The saturation field of a Heisenberg magnet on an infinite decorated chain of four sites per cell

Site i has spin sᵢ and spin vector Sᵢ (ħ = 1). H is the sum of h over all shifts of the site numbers by multiples of 4. When −BΣᵢ Sᵢᶻ is added, the fully polarized state is a ground state exactly when B ≥ B*. Enclose B* for
  (a) h = 2S₁·S₃ + S₂·S₃ + 4S₂·S₆ + S₃·S₄ + 4S₃·S₅ + S₃·S₈ + 2S₄·S₈, with all spins 1
  (b) h = S₁·S₃ + 4S₂·S₃ + 3S₂·S₆ + S₃·S₄ + S₃·S₅ + S₃·S₈ + 4S₄·S₈, with all spins 1/2
  (c) h = 2S₁·S₃ + 2S₂·S₃ + 2S₂·S₆ + 4S₃·S₄ + 2S₃·S₅ + S₃·S₈ + 2S₄·S₈, with all spins 1/2
  (d) h = 2S₁·S₃ + S₂·S₃ + S₂·S₆ + S₃·S₄ + S₃·S₅ + S₃·S₈ + 2S₄·S₈, with spin 1 on sites 1, 3 and 4; 1/2 on site 2

Bounds are rounded outwards (lower ones down, upper ones up). Percentages come from the rounded numbers as printed.

(a) Put nᵢ = sᵢ − Sᵢᶻ ≥ 0 and let J be the couplings. Counted from the polarized state, the energy is Σ Jnᵢnⱼ + Σ (B − Σⱼ Jsⱼ)nᵢ plus the transverse exchange. With |A|² = A†A, that exchange is the cross part of W/2, where
  W = |2S₁⁺ + S₃⁺|² + (1/4)|S₂⁺ + 4S₃⁺|² + 4|S₂⁺ + S₆⁺|² + (3/2)|S₃⁺ + S₅⁺|² + (5/4)|S₃⁺ + 2S₅⁺|² + (1/2)|S₃⁺ + 2S₄⁺ + 2S₈⁺|² + translates.
The rest of W is Σ κᵢSᵢ⁻Sᵢ⁺, and Sᵢ⁻Sᵢ⁺ = nᵢ(2sᵢ + 1 − nᵢ) ≤ 2sᵢnᵢ. Both W and Σ Jnᵢnⱼ are nonnegative and can be dropped. So no number of flips lowers the energy once B ≥ Σⱼ Jsⱼ + κᵢsᵢ at every site:
site | Σⱼ Jsⱼ | κᵢ | field
1 | 6 | 4 + 3/2 + 5 = 21/2 | 33/2
2 | 9 | 1/4 + 4 + 4 = 33/4 | 69/4
3 | 9 | 1 + 4 + 3/2 + 5/4 + 1/2 = 33/4 | 69/4
4 | 6 | 2 + 2 = 4 | 10
So B* ≤ 69/4.

One magnon, made by Σ uᵢSᵢ⁻, lowers the energy if B < Σ Jsᵢsⱼ(uᵢ − uⱼ)²/Σ sᵢuᵢ². With u = (0, 7, −1, 0), changing sign from cell to cell,
  B* ≥ [8·1² + 8² + 4·14²]/[7² + 1²] = 17.12.

Hence 17.12 ≤ B* ≤ 17.25, a gap of 0.76% of the lower bound.

(b) Now
  W = (1/2)|2S₁⁺ + S₃⁺|² + 2|S₂⁺ + 2S₃⁺|² + 3|S₂⁺ + S₆⁺|² + |S₃⁺ + S₅⁺|² + 2|S₄⁺ + S₈⁺|² + (1/2)|S₃⁺ + 2S₄⁺ + 2S₈⁺|² + translates.
It is enough that B reach these fields:
site | Σⱼ Jsⱼ | κᵢ | field
1 | 1 | 2 + 1 = 3 | 5/2
2 | 5 | 2 + 3 + 3 = 8 | 9
3 | 4 | 1/2 + 8 + 1 + 1/2 = 10 | 9
4 | 5 | 2 + 2 + 2 + 2 = 8 | 9
So B* ≤ 9.

With u = (0, 0, 0, 1), changing sign from cell to cell,
  B* ≥ [(1/2)·1² + 2²]/[(1/2)·1²] = 9. The bounds meet, so B* = 9.

(c) Now
  W = (2/3)|3S₁⁺ + S₃⁺|² + (2/3)|3S₂⁺ + S₃⁺|² + 2|S₂⁺ + S₆⁺|² + 2|S₃⁺ + S₄⁺|² + (2/3)|S₃⁺ + 3S₅⁺|² + |S₃⁺ + 2S₄⁺ + S₈⁺|² + translates.
It is enough that B reach these fields:
site | Σⱼ Jsⱼ | κᵢ | field
1 | 2 | 6 + 6 = 12 | 8
2 | 3 | 6 + 2 + 2 = 10 | 8
3 | 11/2 | 2/3 + 2/3 + 2 + 2/3 + 1 = 5 | 8
4 | 9/2 | 2 + 4 + 1 = 7 | 8
So B* ≤ 8.

With u = (0, 1, −3, 4), changing sign from cell to cell,
  B* ≥ [3² + (1/2)·4² + (1/2)·2² + 7² + (1/4)·1² + (1/2)·8²]/[(1/2)·1² + (1/2)·3² + (1/2)·4²] = 401/52 ≥ 7.7115.

Hence 7.7115 ≤ B* ≤ 8, a gap of 3.7% of the lower bound.

(d) Now
  W = 2|S₁⁺ + S₃⁺|² + |S₂⁺ + S₃⁺|² + |S₂⁺ + S₆⁺|² + |S₃⁺ + S₅⁺|² + (1/2)|S₃⁺ + 2S₄⁺ + 2S₈⁺|² + translates.
It is enough that B reach these fields:
site | Σⱼ Jsⱼ | κᵢ | field
1 | 3 | 2 + 1 = 3 | 6
2 | 2 | 1 + 1 + 1 = 3 | 7/2
3 | 11/2 | 2 + 1 + 1 + 1/2 = 9/2 | 10
4 | 6 | 2 + 2 = 4 | 10
So B* ≤ 10.

With u = (0, 0, 0, 1), changing sign from cell to cell,
  B* ≥ [2·1² + 2·2²]/[1²] = 10. The bounds meet, so B* = 10.